Order of two Bloch levels at k = (1/2, 1/2, 0) in a rhombohedral lattice with space group R3̄c

A particle in the infinite continuum has H = −∇² + V, with

V = C₁ − 0.8 C₂
C₁ = cos(2x − y) + cos(x − 2y) + cos(x + y)
C₂ = cos(3x − 2y − z) − cos(3x − y + z) − cos(2x − 3y − z) + cos(2x + y + z) + cos(x − 3y + z) − cos(x + 2y − z)

The coordinates are the phases bᵢ·r of the conventional cell's reciprocal basis, so ∇² = ∂x² + ∂x∂y + ∂y² + 0.75∂z², with energies in units of ħ²b₁²/2m. Reciprocal vectors G = (h, j, l) have integer entries with j + l − h divisible by 3, and |G|² = h² + hj + j² + 0.75l².

At Bloch vector k = (1/2, 1/2, 0), sector A is odd under (x, y, z) → (−x, −y, −z) and (−y, −x, z + π). Sector B is even under (−y, −x, z + π) and (−x, −y, −z). Bound their lowest levels, E_A and E_B, and Δ = E_B − E_A.

Bounds are rounded outwards (lower ones down, upper ones up). Percentages, and bounds on Δ for this V, come from the printed numbers.

Term by term V ≥ −(1×3 + 0.8×6) = −7.8, and subdividing the cell proves V ≥ v = −4.24.

Sector A has symmetrized waves of kinetic energy 0.75, 1, 2.5, …, of which 20 are needed.

function | kinetic energy t | mean square
f₁ = sin(x/2 + y/2) | 0.75 | 1/2
f₂ = sin(x/2 − y/2 + z) | 1 | 1/2
f₃ = sin(3x/2 + y/2 + z) − sin(x/2 + 3y/2 − z) | 4 | 1
f₄ = sin(5x/2 − y/2) − sin(x/2 − 5y/2) | 5.25 | 1
f₅ = sin(5x/2 − 3y/2 + z) + sin(3x/2 − 5y/2 + z) | 5.5 | 1
f₆ = sin(3x/2 + 3y/2) | 6.75 | 1/2
f₇ = sin(5x/2 − 5y/2 − z) | 7 | 1/2
f₈ = sin(5x/2 + y/2 − z) − sin(x/2 + 5y/2 + z) | 8.5 | 1
f₉ = sin(7x/2 − 5y/2) − sin(5x/2 − 7y/2) | 9.75 | 1
f₁₀ = sin(7x/2 − 3y/2 − z) + sin(3x/2 − 7y/2 − z) | 10 | 1
f₁₁ = sin(7x/2 − y/2 + z) + sin(x/2 − 7y/2 + z) | 11.5 | 1
f₁₂ = sin(7x/2 − 7y/2 + z) | 13 | 1/2
f₁₃ = sin(5x/2 + 3y/2 + z) − sin(3x/2 + 5y/2 − z) | 13 | 1
f₁₄ = sin(7x/2 + y/2) + sin(x/2 + 7y/2) | 14.25 | 1
f₁₅ = sin(9x/2 − 3y/2) − sin(3x/2 − 9y/2) | 15.75 | 1
f₁₆ = sin(9x/2 − 7y/2 − z) + sin(7x/2 − 9y/2 − z) | 17.5 | 1
f₁₇ = sin(7x/2 + 3y/2 − z) − sin(3x/2 + 7y/2 + z) | 20.5 | 1
f₁₈ = sin(11x/2 − 5y/2 − z) + sin(5x/2 − 11y/2 − z) | 23.5 | 1
f₁₉ = sin(9x/2 + y/2 + z) − sin(x/2 + 9y/2 − z) | 23.5 | 1
f₂₀ = sin(11x/2 − 3y/2 + z) + sin(3x/2 − 11y/2 + z) | 25 | 1

C₁f₁ = −(1/2) f₁ + (1/2) f₄ + (1/2) f₆
C₂f₁ = −(1/2) f₃ + (1/2) f₅ − f₇ + (1/2) f₁₀ − (1/2) f₁₁ + (1/2) f₁₃
Vf₁ = −0.5 f₁ + 0.4 f₃ + 0.5 f₄ − 0.4 f₅ + 0.5 f₆ + 0.8 f₇ − 0.4 f₁₀ + 0.4 f₁₁ − 0.4 f₁₃
C₁f₄ = f₁ + f₆ + (1/2) f₉ + (1/2) f₁₄ + (1/2) f₁₅
C₂f₄ = f₂ − (1/2) f₅ + (1/2) f₈ + f₁₂ − (1/2) f₁₃ − (1/2) f₁₆ − (1/2) f₁₇ + (1/2) f₁₈ + (1/2) f₁₉ − (1/2) f₂₀
Vf₄ = f₁ − 0.8 f₂ + 0.4 f₅ + f₆ − 0.4 f₈ + 0.5 f₉ − 0.8 f₁₂ + 0.4 f₁₃ + 0.5 f₁₄ + 0.5 f₁₅ + 0.4 f₁₆ + 0.4 f₁₇ − 0.4 f₁₈ − 0.4 f₁₉ + 0.4 f₂₀

So f₁ has energy θ = 0.75 − 0.5 = 0.25, and squared couplings (after normalization) w₃ = 0.4²×2 = 0.32, w₄ = 0.5²×2 = 0.5, w₅ = 0.4²×2 = 0.32, w₆ = 0.5² = 0.25, w₇ = 0.8² = 0.64, w₁₀ = 0.4²×2 = 0.32, w₁₁ = 0.4²×2 = 0.32 and w₁₃ = 0.4²×2 = 0.32. Orthogonal to f₁ and f₄, H ≥ t + v ≥ 1 − 4.24 = −3.24. So E = −3.28 is a lower bound if the Schur complement of H − E on f₁ and f₄ is nonnegative. Each other function lowers that by at most the product of its couplings over t + v − E, which leaves 1/2 × [[a, b], [b, c]], with
a = 3.53 − 0.32/3.04 − 0.32/4.54 − 0.25/5.79 − 0.64/6.04 − 0.32/9.04 − 0.32/10.54 − 0.32/12.04 ≥ 3.112
c = 17.06 − 0.64/0.04 − 0.32/4.54 − 1/5.79 − 0.32/7.54 − 0.5/8.79 − 0.96/12.04 − 0.5/13.29 − 0.5/14.79 − 0.32/16.54 − 0.32/19.54 − 0.64/22.54 − 0.32/24.04 ≥ 0.488
|b| = |1 + 0.32/4.54 − 0.5/5.79 + 0.32/12.04| ≤ 1.011
As a > 0 and ac ≥ b², E_A ≥ −3.28. From above, f₁ + u f₄ has energy (0.25 + 2 u + 10.5 u²)/(1 + 2 u²), and u = −0.098 gives E_A ≤ 0.16.

Sector B starts at t = 0.75, 2.25, 2.5, …, of which 14 are needed.

function | t | mean square
g₁ = cos(x/2 + y/2) | 0.75 | 1/2
g₂ = cos(3x/2 − 3y/2) | 2.25 | 1/2
g₃ = cos(3x/2 − y/2 − z) − cos(x/2 − 3y/2 − z) | 2.5 | 1
g₄ = cos(3x/2 + y/2 + z) − cos(x/2 + 3y/2 − z) | 4 | 1
g₅ = cos(5x/2 − y/2) + cos(x/2 − 5y/2) | 5.25 | 1
g₆ = cos(5x/2 − 3y/2 + z) − cos(3x/2 − 5y/2 + z) | 5.5 | 1
g₇ = cos(3x/2 + 3y/2) | 6.75 | 1/2
g₈ = cos(5x/2 + y/2 − z) − cos(x/2 + 5y/2 + z) | 8.5 | 1
g₉ = cos(7x/2 − 5y/2) + cos(5x/2 − 7y/2) | 9.75 | 1
g₁₀ = cos(7x/2 − 3y/2 − z) − cos(3x/2 − 7y/2 − z) | 10 | 1
g₁₁ = cos(7x/2 − y/2 + z) − cos(x/2 − 7y/2 + z) | 11.5 | 1
g₁₂ = cos(5x/2 + 3y/2 + z) − cos(3x/2 + 5y/2 − z) | 13 | 1
g₁₃ = cos(9x/2 − 5y/2 + z) − cos(5x/2 − 9y/2 + z) | 16 | 1
g₁₄ = cos(9x/2 − 7y/2 − z) − cos(7x/2 − 9y/2 − z) | 17.5 | 1

C₁g₁ = (1/2) g₁ + g₂ + (1/2) g₅ + (1/2) g₇
C₂g₁ = (1/2) g₄ − (1/2) g₆ + (1/2) g₁₀ − (1/2) g₁₁ + (1/2) g₁₂
Vg₁ = 0.5 g₁ + g₂ − 0.4 g₄ + 0.5 g₅ + 0.4 g₆ + 0.5 g₇ − 0.4 g₁₀ + 0.4 g₁₁ − 0.4 g₁₂
C₁g₂ = g₁ + (1/2) g₅ + (1/2) g₉
C₂g₂ = (1/2) g₃ − (1/2) g₄ − (1/2) g₈ + (1/2) g₁₁ − (1/2) g₁₃ + (1/2) g₁₄
Vg₂ = g₁ − 0.4 g₃ + 0.4 g₄ + 0.5 g₅ + 0.4 g₈ + 0.5 g₉ − 0.4 g₁₁ + 0.4 g₁₃ − 0.4 g₁₄

Here θ = 0.75 + 0.5 = 1.25, and w₂ = 1² = 1, w₄ = 0.4²×2 = 0.32, w₅ = 0.5²×2 = 0.5, w₆ = 0.4²×2 = 0.32, w₇ = 0.5² = 0.25, w₁₀ = 0.4²×2 = 0.32, w₁₁ = 0.4²×2 = 0.32 and w₁₂ = 0.4²×2 = 0.32. Keeping g₁ and g₂, with E = −1.85 below 2.5 − 4.24:
a = 3.1 − 0.32/1.61 − 0.5/2.86 − 0.32/3.11 − 0.25/4.36 − 0.32/7.61 − 0.32/9.11 − 0.32/10.61 ≥ 2.458
c = 4.1 − 0.32/0.11 − 0.32/1.61 − 0.5/2.86 − 0.32/6.11 − 0.5/7.36 − 0.32/9.11 − 0.32/13.61 − 0.32/15.11 ≥ 0.617
|b| = |1 + 0.32/1.61 − 0.5/2.86 + 0.32/9.11| ≤ 1.06
As a > 0 and ac ≥ b², E_B ≥ −1.85. From above, g₁ + u g₂ has energy (1.25 + 2 u + 2.25 u²)/(1 + u²), and u = −0.62 gives E_B ≤ 0.64.

So far −2.01 ≤ Δ ≤ 3.92, which leaves the order open. Now let P project on a sector's n functions of least kinetic energy, listed above or not. Ritz's upper bound ignores the rest. Schur's lower bound keeps the couplings to them, but lowers V to −4.24 among them. Aronszajn's lowers W = V + 4.24 ≥ 0 to WP(PWP)⁻¹PW, and also bounds the second level, which Temple's inequality needs.

sector | n | Ritz (upper) | Schur | Aronszajn | Temple | (upper − best lower)/splitting | time
A | 1 | 0.25 | −3.25 | −3.25 | no bound | 887% | 3 ms
A | 3 | 0.25 | −1.02 | −0.81 | no bound | 269% | 5 ms
A | 7 | −0.01 | −0.41 | −0.36 | −24.80 | 89% | 5 ms
A | 16 | −0.11 | −0.29 | −0.27 | −4.00 | 41% | 7 ms
A | 36 | −0.2225 | −0.2276 | −0.2274 | −0.4233 | 1.2% | 9 ms
A | 81 | −0.22650 | −0.22675 | −0.22675 | −0.24250 | 0.063% | 21 ms
A | 181 | −0.2267206 | −0.2267225 | −0.2267224 | −0.2269230 | 0.00046% | 78 ms
B | 1 | 1.25 | −2.33 | −2.09 | no bound | 846% | 5 ms
B | 3 | 0.57 | −1.00 | −1.00 | no bound | 398% | 3 ms
B | 7 | 0.44 | −0.14 | −0.05 | −4.81 | 124% | 4 ms
B | 16 | 0.27 | 0.12 | 0.13 | −1.11 | 35% | 6 ms
B | 36 | 0.1734 | 0.1667 | 0.1670 | 0.0549 | 1.6% | 7 ms
B | 80 | 0.16833 | 0.16792 | 0.16793 | 0.15563 | 0.10% | 20 ms
B | 176 | 0.1679697 | 0.1679679 | 0.1679679 | 0.1678755 | 0.00046% | 72 ms

Hence 0.3946885 ≤ Δ ≤ 0.3946921, and A is lower. Among all the levels at this k (uncertified), E_A is band 1 and E_B is band 2.

First-order perturbation theory gives Δ = 1. Second order gives 0.25 − 0.32/3.25 − 0.5/4.5 − 0.32/4.75 − 0.25/6 − 0.64/6.25 − 0.32/9.25 − 0.32/10.75 − 0.32/12.25 ≈ −0.2615 for A, which is provably too low, by about 8.8% of |Δ|. For B it gives 1.25 − 1/1.5 − 0.32/3.25 − 0.5/4.5 − 0.32/4.75 − 0.25/6 − 0.32/9.25 − 0.32/10.75 − 0.32/12.25 ≈ 0.1742, which is provably too high, by about 1.6% of |Δ|.

With λV in place of V, the two unrounded second-order sums predict Δ ≈ λ − 0.5643 λ².

λ | predicted | certified Δ
−1 | −1.56 | [−0.581, −0.580]
0.25 | 0.215 | [0.210, 0.211]
0.5 | 0.359 | [0.334, 0.335]
1 | 0.436 | [0.394, 0.395]
2 | −0.257 | [0.282, 0.283]
4 | −5.03 | [0.105, 0.106]